Choosing moments to bound the energy of a C₁₁H₁₁ cation with one square in the Hubbard model

The neutral parent is C₁₁H₁₁, with the SMILES [CH2]C(=C)C1=CC(=CC=C)C1=C. Its 11 carbons, numbered in that order, have one π orbital each, and the 11 bonds are 1–2–3, 4–5–6–7–8–9, 10–11, 2–4, 4–10 and 6–10. The Hamiltonian is H = −t Σ hᵢⱼ + U Σ nᵢ↑nᵢ↓, where hᵢⱼ = Σσ (c†ᵢσ cⱼσ + h.c.) hops along a bond. Here t = 1 and U = 1.5, so energies are in units of t.

E₀ is the lowest energy of this finite lattice model with 10 π electrons. Which of eight families of constraints raise a lower bound on it most cheaply?

Bounds are rounded outwards (lower ones down, upper ones up), and in the table of candidates, shares between 1.5% and 2% are rounded down. Unless stated otherwise, gaps and percentages come from the printed numbers.

The Hückel levels are ±2.411, ±1.673, ±1.330, ±0.687, ±0.384 and 0, so 10 free electrons close a shell below a gap of 0.384, at a total of −12.97. With the interaction, the best determinant found, with Sᶻ = 1, gives E₀ ≤ −9.503, and a Lanczos vector of spin 0 over 213,444 determinants gives E₀ ≤ −9.937. Their difference, 0.434, serves as the correlation energy.

A ground state makes the matrix ⟨A†B⟩ positive semidefinite for A, B in any list of operators, and has ⟨A†(Σnᵢ − 10)⟩ = 0, so the least ⟨H⟩ under these conditions is a lower bound. The first list has 1, cᵢσ, nᵢ, nᵢ↑nᵢ↓, cᵢ↑cᵢ↓, the spins Sᵢ and their adjoints. Averaging over spin rotations and the symmetry (1↔3) leaves 341 unknown moments, and the bound is −12.970, which up to rounding is no better than dropping the interaction. No state has the optimal moments found. They make atom 10 empty, single and double with probabilities p₀ = 0.000, p₁ = 1.000 and p₂ = 0.000, for which Cauchy–Schwarz limits √(⟨h₄,₁₀⟩² + ⟨h₆,₁₀⟩² + ⟨h₁₀,₁₁⟩²) to √(8p₁)(√p₀ + √p₂) = 0.00, yet they have √(0.705² + 0.643² + 1.750²) = 1.99.

At atom 2 the equations of motion are
  [c₂↑, H] = −c₁↑ − c₃↑ − c₄↑ + 1.5n₂↓c₂↑,
  [n₂↓c₂↑, H] = 1.5n₂↓c₂↑ − (n₂↓c₁↑ − S⁻₂c₁↓ + c†₁↓c₂↑c₂↓) − (n₂↓c₃↑ − S⁻₂c₃↓ + c†₃↓c₂↑c₂↓) − (n₂↓c₄↑ − S⁻₂c₄↓ + c†₄↓c₂↑c₂↓).
They suggest some of these eight candidates, each taken together with adjoints, spin-rotated images and i ↔ j:
- Hubbard operators: nᵢ↓cᵢ↑ on the 11 atoms
- bond hops: c†ᵢσ cⱼσ′ on the 11 bonds
- spin-dressed electrons: Sᶻᵢcⱼ↑ + S⁻ᵢcⱼ↓ on the 11 bonds
- charge-dressed electrons: nᵢcⱼ↑ on the 11 bonds
- spin twists: Sᵢ×Sⱼ on the 11 bonds
- spin-dressed Hubbard operators: Sᶻᵢ(nⱼ↓ − ½)cⱼ↑ + S⁻ᵢ(nⱼ↑ − ½)cⱼ↓ on the 11 bonds
- distant hops: c†ᵢσ cₖσ′ on the 13 pairs i, k two bonds apart
- two-site density matrices: ρ ⪰ 0 on the 11 bonds

Each round tries every candidate left. The table gives the share of the remaining gap that it closes, and in brackets the moments that it adds. Of those that close at least 2% and a third of the round's largest share, the best per added moment is kept. A row ends when its family is kept. Nothing tried in round 6 reaches 2%, so we stop there. Figures for sets whose bounds aren't printed use unrounded values.

candidate | round 1 | round 2 | round 3 | round 4 | round 5 | round 6
Hubbard operators | 82% (137) | 72% (107)
bond hops | 66% (431) | 47% (411) | 8% (411) | 6% (370) | 1.7% (370) | 1% (329)
spin-dressed electrons | 0% (362) | 46% (332) | 57% (494)
charge-dressed electrons | 47% (360) | 23% (330) | 13% (492) | 11% (757) | 6% (1040)
spin twists | 0% (46) | 9% (46) | 4% (46) | 0.2% (46) | 1% (32) | <0.1% (32)
spin-dressed Hubbard operators | 0% (416) | 19% (386) | 14% (494) | 25% (696)
distant hops | 0% (522) | 4% (522) | 4% (499) | 3% (448) | 1% (448) | 0.3% (411)
two-site density matrices | 39% (30)

round | added | moments | largest block | seconds for the kept set | E₀ ≥ | gap/correlation energy
1 | two-site density matrices | 371 | 20 | 0.4 | −11.794 | 428%
2 | Hubbard operators | 478 | 20 | 0.5 | −10.458 | 120%
3 | spin-dressed electrons | 972 | 40 | 1.6 | −10.162 | 52%
4 | spin-dressed Hubbard operators | 1668 | 60 | 4.4 | −10.106 | 39%
5 | charge-dressed electrons | 2708 | 80 | 17 | −10.096 | 37%

The spin-dressed electrons work together with the two-site density matrices: they raise the bound by under 0.001 in round 1, but by 0.851 in round 2. Once the Hubbard operators are in, the gain from bond hops falls from 0.872 to 0.040. Leaving one family out of the final set multiplies its gap by 1.07 (two-site density matrices), 3.6 (Hubbard operators), 2.5 (spin-dressed electrons), 1.27 (spin-dressed Hubbard operators) and 1.06 (charge-dressed electrons).

Here are some uncertified moments of the optima found, beside the symmetry-averaged trial state's. Spin correlations are left out where the energy needn't fix them yet.

moment | round 1 | round 2 | round 5 | trial state
⟨n₁⟩ | 0.588 | 0.911 | 0.821 | 0.603
⟨n₂⟩ | 0.897 | 0.911 | 0.914 | 0.891
⟨n₄⟩ | 0.992 | 0.867 | 0.902 | 1.004
⟨n₅⟩ | 0.984 | 0.883 | 0.903 | 0.965
⟨n₆⟩ | 0.984 | 0.890 | 0.926 | 0.994
⟨n₁↑n₁↓⟩ | 0.014 | 0.051 | 0.058 | 0.036
⟨n₂↑n₂↓⟩ | 0.080 | 0.164 | 0.169 | 0.165
⟨n₄↑n₄↓⟩ | 0.035 | 0.089 | 0.134 | 0.200
⟨n₅↑n₅↓⟩ | 0.034 | 0.087 | 0.124 | 0.170
⟨n₆↑n₆↓⟩ | 0.048 | 0.113 | 0.157 | 0.196
⟨h₁₂⟩ | 1.192 | 1.223 | 1.196 | 1.218
⟨h₂₄⟩ | 0.984 | 0.843 | 0.866 | 0.811
⟨h₄₅⟩ | 1.022 | 1.117 | 1.120 | 1.334
⟨h₄,₁₀⟩ | 0.907 | 0.771 | 0.757 | 0.692
⟨h₅₆⟩ | 1.089 | 0.976 | 1.016 | 0.868
⟨S₁·S₂⟩ | – | – | −0.194 | −0.169
⟨S₂·S₄⟩ | – | – | −0.098 | −0.078
⟨S₄·S₅⟩ | – | – | −0.187 | −0.248
⟨S₄·S₁₀⟩ | – | – | −0.094 | −0.064

The mean occupations per one-electron orbital, each rounded on its own, are:

level | round 1 | round 2 | round 5 | trial state
−2.411 | 1.993 | 1.986 | 1.984 | 1.979
−1.673 | 1.995 | 1.965 | 1.961 | 1.959
−1.330 | 1.983 | 1.955 | 1.943 | 1.945
−0.687 | 1.965 | 1.759 | 1.873 | 1.925
−0.384 | 1.923 | 1.290 | 1.379 | 1.866
0.000 | 0.011 | 0.796 | 0.634 | 0.082
0.384 | 0.031 | 0.127 | 0.086 | 0.092
0.687 | 0.042 | 0.079 | 0.068 | 0.072
1.330 | 0.041 | 0.030 | 0.034 | 0.034
1.673 | 0.007 | 0.012 | 0.021 | 0.026
2.411 | 0.010 | 0.001 | 0.017 | 0.019

With the multipliers checked in interval arithmetic, the families kept give −10.096 ≤ E₀ ≤ −9.937. For other values of U, here is the bracket with the first list and Hubbard operators, and the share of it that one more family closes.

U | 1 | 2 | 4 | 8 | 16
E₀ ≤ | −10.832 | −9.165 | −7.060 | −5.036 | −3.715
E₀ ≥ | −11.118 | −9.941 | −8.398 | −6.840 | −5.665
bond hops | 10% | 6% | 5% | 3% | 2%
spin-dressed electrons | 66% | 52% | 50% | 50% | 53%
charge-dressed electrons | 23% | 13% | 14% | 18% | 32%
spin twists | 0% | 0% | 0% | 0% | 0%
spin-dressed Hubbard operators | 9% | 8% | 9% | 15% | 28%
distant hops | 3% | 0% | 0% | 0% | 0%
two-site density matrices | 10% | 4% | 7% | 24% | 50%